Contact wells on a line

A particle on the line has H = −d²/dx² − Σgᵢδ(x − xᵢ) (ħ²/2m = 1), with g = (3, −1) at the points 0, 2. Enclose the lowest energy E₀.

Bounds are rounded outwards (lower ones down, upper ones up). Gaps and percentages come from the rounded numbers as printed.

At fixed values v on the wells, the least ∫(ψ′² + κ²ψ²) is κv·Mv. A stretch of length L adds coth κL to M's diagonal at both ends and −1/sinh κL between them, and a half-line adds 1. So E₀ ≥ −κ² exactly when κM − diag g ≥ 0, and as no off-diagonal entry is positive it is enough that κ(Mv)ᵢ ≥ gᵢvᵢ for one positive v. Rational e^κ makes M rational.

κ = ln(9/2) gives (coth, 1/sinh) = (6577/6545, 648/6545) for L = 2. With v = (10, 1),
  (130572/6545) ln(9/2) ≥ 30, as (Mv)₁ = 26244/1309 − 648/6545 = 130572/6545
  (6642/6545) ln(9/2) ≥ −1, as (Mv)₂ = −1296/1309 + 13122/6545 = 6642/6545
so E₀ ≥ −ln²(9/2) > −2.263.

κ = ln 4 gives (coth, 1/sinh) = (257/255, 32/255) for L = 2. Then v = (1, 0) has Mv = (512/255, −32/255), and κv·Mv = (512/255) ln 4 < 3 = Σgv². So E₀ ≤ −ln²4 < −1.921.

So −2.263 ≤ E₀ ≤ −1.921, a gap of 15% of |E₀|. Numerically (uncertified) E₀ ≈ −2.2472. On the same scale the lower bound misses it by 0.70%, and the upper by 15%.